Moment hierarchy for the spin-1/2 Heisenberg model on a bond-depleted triangular lattice, J = (1, 1, 1, 1)

Spins 1/2 sit on an infinite triangular lattice with 1/12 of its bonds removed. Its 2D cell has four sites (A1, A2, B, C), and A1(1,0) is A1 shifted by (1,0) cells. Each cell's eleven bonds form four symmetry classes:
class 1, J₁ = 1: A1–A1(1,0), A2–A2(1,0) (making chains)
class 2, J₂ = 1: B–B(1,0) (making chains)
class 3, J₃ = 1: A1–C, A1–C(1,0), A2–C, A2–C(−1,0) (making one-dimensional strands)
class 4, J₄ = 1: A1–B, A1–B(1,0), A2–B(0,−1), A2–B(−1,−1) (making one-dimensional strands)
H = Σ J Sᵢ·Sⱼ counts each bond once, with ħ = 1. Bound the ground-state energy per site, e.

Bounds and proved ranges are rounded outwards (lower ends down, upper ends up), and a tiny safety margin can shift even round values. Gaps and percentages come from the printed numbers.

Let c₁, c₂, c₃, c₄ be the means of ⟨S·S⟩ over each class. Then e = 0.5 c₁ + 0.25 c₂ + c₃ + c₄. Squares give a first bound. Their four-spin terms cancel by S×S = iS, and an unbonded pair is given its extreme S·S.
Let S be A1's spin, and L₁ the sum over A1(1,0), A1(−1,0), L₃ the sum over C, C(1,0) and L₄ the sum over B, B(1,0). For U = −2.8 S − 0.4 L₁ − 0.4 L₃ − 0.5 L₄ + iS×(0.9 L₁ + 0.9 L₃ + L₄) and V = 1.4 + S·(0.9 L₁ + 0.9 L₃ + L₄),
  0 ≤ U†·U + V² = 7.84 + 8.27 S·L₁ + 8.27 S·L₃ + 9.2 S·L₄ + 0.7675 L₁² + 1.535 L₁·L₃ + 1.75 L₁·L₄ + 0.7675 L₃² + 1.75 L₃·L₄ + L₄².
On average S·L₁ = 2c₁, S·L₃ = 2c₃, S·L₄ = 2c₄, L₁² ≤ 2, L₁·L₃ ≤ 0.5 + 2c₃, L₁·L₄ ≤ 0.5 + 2c₄, L₃² ≤ 2, L₃·L₄ ≤ 1 and L₄² = 1.5 + 2c₂, so 16.54 c₁ + 2c₂ + 19.61 c₃ + 21.9 c₄ ≥ −15.8025.
Let S be B's spin, and L₂ the sum over B(1,0), B(−1,0) and L₄ the sum over A1, A1(−1,0), A2(0,1), A2(1,1). For U = −3S − 0.5 L₂ − 0.5 L₄ + iS×(L₂ + L₄) and V = 1.5 + S·(L₂ + L₄),
  0 ≤ U†·U + V² = 9 + 10S·L₂ + 10S·L₄ + L₂² + 2L₂·L₄ + L₄².
On average S·L₂ = 2c₂, S·L₄ = 4c₄, L₂² ≤ 2, L₂·L₄ ≤ 1 + 4c₄ and L₄² ≤ 5 + 4c₁, so 4c₁ + 20c₂ + 48c₄ ≥ −18.
Let S be C's spin, and L₃ the sum over A1, A1(−1,0), A2, A2(1,0). For U = −2.6 S − 0.5 L₃ + iS×L₃ and V = 1.3 + S·L₃,
  0 ≤ U†·U + V² = 6.76 + 8.4 S·L₃ + L₃².
On average S·L₃ = 4c₃ and L₃² ≤ 5 + 4c₁, so 4c₁ + 33.6 c₃ ≥ −11.76.
Multiplying by 0.02404, 0.009865 and 0.01573 and adding gives e ≥ −0.74245 + R, with the remainder R = −0.000002 c₁ + 0.00462 c₂ + 0.00005 c₃ + 0.000004 c₄ (rounded away from zero). Since c₁ ≤ 1/4, c₂ ≥ −3/4, c₃ ≥ −3/4 and c₄ ≥ −3/4, R ≥ −0.00351. So e ≥ −0.7460.

Any state bounds e from above. These repeat a unit along the given cell vectors, perhaps with commuting or disjoint gates on top, so that interval arithmetic can evaluate them on the infinite lattice.
optimized unit | repeated by | e ≤
16 unentangled spins | (4,0) (0,1) | −0.3535
16 spins with 44 commuting gates exp(−iθSᶻSᶻ), one a bond, in local axes | (4,0) (0,1) | −0.4875
one 16-site cluster | (4,0) (1,1) | −0.4899
one 16-site cluster joined by three 4-site gates | (4,0) (1,1) | −0.5221

The matrix ⟨P†Q⟩ over any list of operators is positive semidefinite in every state. A ground state averaged over symmetries keeps its energy, so entries can be equated under translations and 4 point operations, and many vanish or coincide by spin symmetries and time reversal. Optimizing over the remaining entries, or moments, is a semidefinite program, whose dual certificate is verified in interval arithmetic. Lists are centred on A1, B and C, with 1 included, and reach is the sum of an operator's sites' distances from the centre, in bonds. For example, with A1, A1(1,0), C as sites 0 to 2, the matrix's real part, summed over components, includes
P \ Q | S₀ | S₁ | S₂ | iS₀×S₁ | iS₀×S₂
S₀ | 3/4 | c₁ | c₃ | −c₁ | −c₃
S₁ | c₁ | 3/4 | ⟨S₁·S₂⟩ | c₁ | 0
S₂ | c₃ | ⟨S₁·S₂⟩ | 3/4 | 0 | c₃
iS₀×S₁ | −c₁ | c₁ | 0 | 3/8 − (1/2)c₁ | (1/2)⟨S₁·S₂⟩
iS₀×S₂ | −c₃ | 0 | c₃ | (1/2)⟨S₁·S₂⟩ | 3/8 − (1/2)c₃

rung | operators added (how many at each centre) | moments | e ≥ | relative gap to −0.5221 | uncertified c₁, c₂, c₃, c₄ | seconds
1 | Sᵢ to reach 1 (7+7+5) | 15 | −1.0626 | 104% | −0.08, −0.08, −0.50, −0.50 | <0.1
2 | Sᵢ to reach 3 (37+37+35) | 92 | −1.0626 | 104% | −0.08, −0.08, −0.50, −0.50 | <0.1
3 | Sᵢ·Sⱼ on bonds to reach 3 (27+30+22) | 206 | −0.7501 | 44% | 0.00, 0.00, −0.38, −0.38 | 0.1
4 | Sᵢ×Sⱼ on bonds to reach 3 (27+30+22) | 428 | −0.6190 | 19% | −0.07, −0.13, −0.30, −0.25 | 0.2
5 | rank-2 SᵢSⱼ on bonds to reach 3 (27+30+22) | 428 | −0.6190 | 19% | −0.07, −0.13, −0.30, −0.25 | 0.2
6 | products of spins two steps apart to reach 2 (66+63+48) | 964 | −0.6102 | 17% | −0.04, −0.11, −0.31, −0.25 | 0.8
7 | three-spin products to reach 2 (60+60+24) | 1270 | −0.5991 | 15% | −0.03, −0.06, −0.30, −0.27 | 1
8 | Sᵢ·Sⱼ on bonds to reach 6 (82+82+80); Sᵢ×Sⱼ on bonds to reach 4 (39+38+34); rank-2 SᵢSⱼ on bonds to reach 4 (39+38+34); products of spins two steps apart to reach 3 (138+135+96); three-spin products to reach 3 (140+156+88) | 4165 | −0.5853 | 12% | −0.01, −0.04, −0.30, −0.27 | 25
Rank 2 is the symmetric traceless part of the tensor product, and pairs two steps apart get all three products. Three-spin products live on connected triples, as Sᵢ(Sⱼ·Sₖ) and Sᵢ·(Sⱼ×Sₖ). The levels of a three-arm star require c₃ + 2c₄ ≥ −1.25, but rungs 1 and 2 have −1.50 and −1.50. Rung 3 has −1.14.

Starting from rung 7's −0.5991, each group of operators is either dropped or extended by one shell, and the extensions' gains were used to choose rung 8:
operators | e ≥ if dropped | next reach (how many) | moments | e ≥ if extended
Sᵢ | −0.6102 | 4 (61+61+59) | 2054 | −0.5985
Sᵢ·Sⱼ on bonds | −0.6000 | 4 (39+38+34) | 1419 | −0.5988
Sᵢ×Sⱼ on bonds | −0.6092 | 4 (39+38+34) | 1568 | −0.5986
rank-2 SᵢSⱼ on bonds | −0.5991 | 4 (39+38+34) | 1717 | −0.5991
products of spins two steps apart | −0.6081 | 3 (138+135+96) | 2211 | −0.5967
three-spin products | −0.6102 | 3 (140+156+88) | 2104 | −0.5896
Of the extensions that were run, that of three-spin products gains most, 0.0095 or 12% of that rung's gap. Adding Sᵢ·Sⱼ on bonds gained 0.3125 at first, but only 0.0009 of that is lost by dropping them now.

Rung 8 raises the −0.7460 worked out above to −0.5853, with a separate certificate that isn't printed. So −0.5853 ≤ e ≤ −0.5221, which is 0.1686 to 0.2318 below the unentangled state's −0.3535. Diagonalizing 20 sites with periods (5,0) (0,1) gives an uncertified −0.5921, which the lower bound rules out for the infinite lattice. Minimizing and maximizing a mean under rung 7 and e ≤ −0.5221 bounds it too.
symmetry-averaged mean | rung 8, uncertified | best trial state | proved range
c₁ | −0.009 | 0.131 | −0.353 to 0.228
c₂ | −0.042 | 0.104 | −0.444 to 0.239
c₃ | −0.296 | −0.303 | not run
c₄ | −0.274 | −0.311 | −0.364 to −0.054
S·S on A1–A2(1,0) (2 steps) | 0.167 | not run | ≥ −0.272
S·S on A1–B(−1,0) (2 steps) | 0.086 | not run | −0.243 to 0.242
S·S on A1–A2(−1,0) (3 steps) | −0.117 | not run | ≥ −0.450
S·S on A1–B(0,−1) (3 steps) | −0.134 | not run | not run
S·S on A1–A1(0,1) (4 steps) | 0.195 | not run | not run

At other values of J₂, rung 7 and a state with commuting gates, its repeating unit and angles chosen afresh for each row, give these bounds, beside the rung's uncertified means:
J₂ | e ≥ | e ≤ | relative gap | c₁ | c₂ | c₃ | c₄ | S·S on A1–A2(1,0)
0.25 | −0.6058 | −0.5208 | 16% | 0.07 | 0.11 | −0.32 | −0.32 | 0.19
0.5 | −0.6003 | −0.5005 | 20% | 0.05 | 0.07 | −0.32 | −0.32 | 0.18
0.75 | −0.5976 | −0.4875 | 23% | 0.02 | 0.01 | −0.31 | −0.30 | 0.17
1.25 | −0.6058 | −0.4809 | 26% | −0.07 | −0.15 | −0.29 | −0.24 | 0.15
1.5 | −0.6177 | −0.4927 | 25% | −0.11 | −0.23 | −0.28 | −0.20 | 0.13
2 | −0.6533 | −0.5181 | 26% | −0.16 | −0.33 | −0.26 | −0.15 | 0.10